Delsarte–Yudin bounds for 17 particles on a circle with the flat-topped repulsion exp(−(r/1.5)³)

N = 17 classical particles lie on the unit circle in ℝ², and r is the chord between two. The energy E sums exp(−(r/1.5)³) over all 136 pairs, and E₀ is its minimum. Particles may coincide.

Bounds, including those on the energy's second difference in N, are rounded outwards (lower ones down, upper ones up). Gaps and the slack on the trial come from the printed bounds.

Write exp(−(r/1.5)³) as f(t), with t = x·y = 1 − r²/2. For a pair at the angle θ put P_k(t) = cos kθ. By the addition theorem, each structure factor S_k = 1 + (2/17) Σ_pairs P_k(t) is a sum of squares. For h = Σ c_k P_k,
E = 144.5 c₀ − 8.5 h(1) + Σ_pairs (f − h) + 8.5 Σ_(k≥1) c_k S_k,
so E₀ ≥ 144.5 c₀ − 8.5 h(1) if h ≤ f and c₁, c₂, … ≥ 0. Numerically f = 0.503 + 0.482 P₁ + 0.0582 P₂ − 0.0251 P₃ − 0.0126 P₄ − 0.00320 P₅ − 0.000926 P₆ + … The negative P₃ term rules out h = f.

Linear programs find h, and interval arithmetic proves h ≤ f. The dual optimum (uncertified) gives a particle w partners at each contact point t, and its first negative S_k shows the least degree worth trying next.
degree | t (w) with w ≥ 0.01 | f(t) | lower bound | next S_k ≤ −0.002 (k ≤ 30) | seconds
1 | −0.063 (16) | 0.399 | 54.31 | S₂ = −15 | 0.04
2 | −0.5 (11.3), 1 (4.7) | 0.214, 1 | 60.326 | – | 0.04

The best of 300 descents puts the particles on 3 sites, to within r = 0.02: 2 sites holding 6 and 1 site holding 5. Pairs of sites lie at t = −0.563 (×1), −0.468 (×2). Its S_k start 0.022, 0.18, 17, 0.021, 0.46, 16. Its verified energy gives 60.326 ≤ E₀ ≤ 60.526. Random positions average 68.351, so the correlation energy (the amount that the upper bound saves) is 7.825. Relative to the correlation energy, the gap is 79% at degree 1 and 2.6% at 2.

A short certificate is exactly
h = 0.47629 + 0.4592 P₁ + 0.0645 P₂,
with h ≤ f proved on 18 subintervals. It has h(1) = 0.99999 against f(1) = 1, so E₀ ≥ 60.323. Its slack on the trial is 0.203. From unrounded values, the S_k supply 91.6% of that, including S₁ (42.6%) and S₂ (49.0%). The table shares out the rest, assigning the trial's pairs to the nearest local minimum of f − h.
t | P₁, P₂ | f | h | pairs | share of slack
−0.5 | −0.5, −0.5 | 0.21447 | 0.21444 | 96 | 8.2%
1 | 1, 1 | 1.00000 | 0.99999 | 40 | 0.2%

The same h gives E₀ ≥ 0.238145N² − 0.499995N for every N.
N | lower | trial's sites × occupancy | upper
15 | 46.08270 | 3×5 | 46.08501
16 | 52.965 | 1×6 + 2×5 | 53.176
17 | 60.323 | 2×6 + 1×5 | 60.526
18 | 68.15907 | 3×6 | 68.16241
19 | 76.470 | 1×7 + 2×6 | 76.681
With the best bounds for 17, this puts E₀(18) − 2E₀(17) + E₀(16) between 0.07 and 0.69.

Must particles come close? If all pairs have r ≥ r₀, h ≤ f is only needed there, and degree 30 gives E ≥ 60.334 for r₀ = 0.02, E ≥ 60.371 for r₀ = 0.05 and E ≥ 60.887 for r₀ = 0.1. The last exceeds the upper bound, so every ground state has a pair with r < 0.1.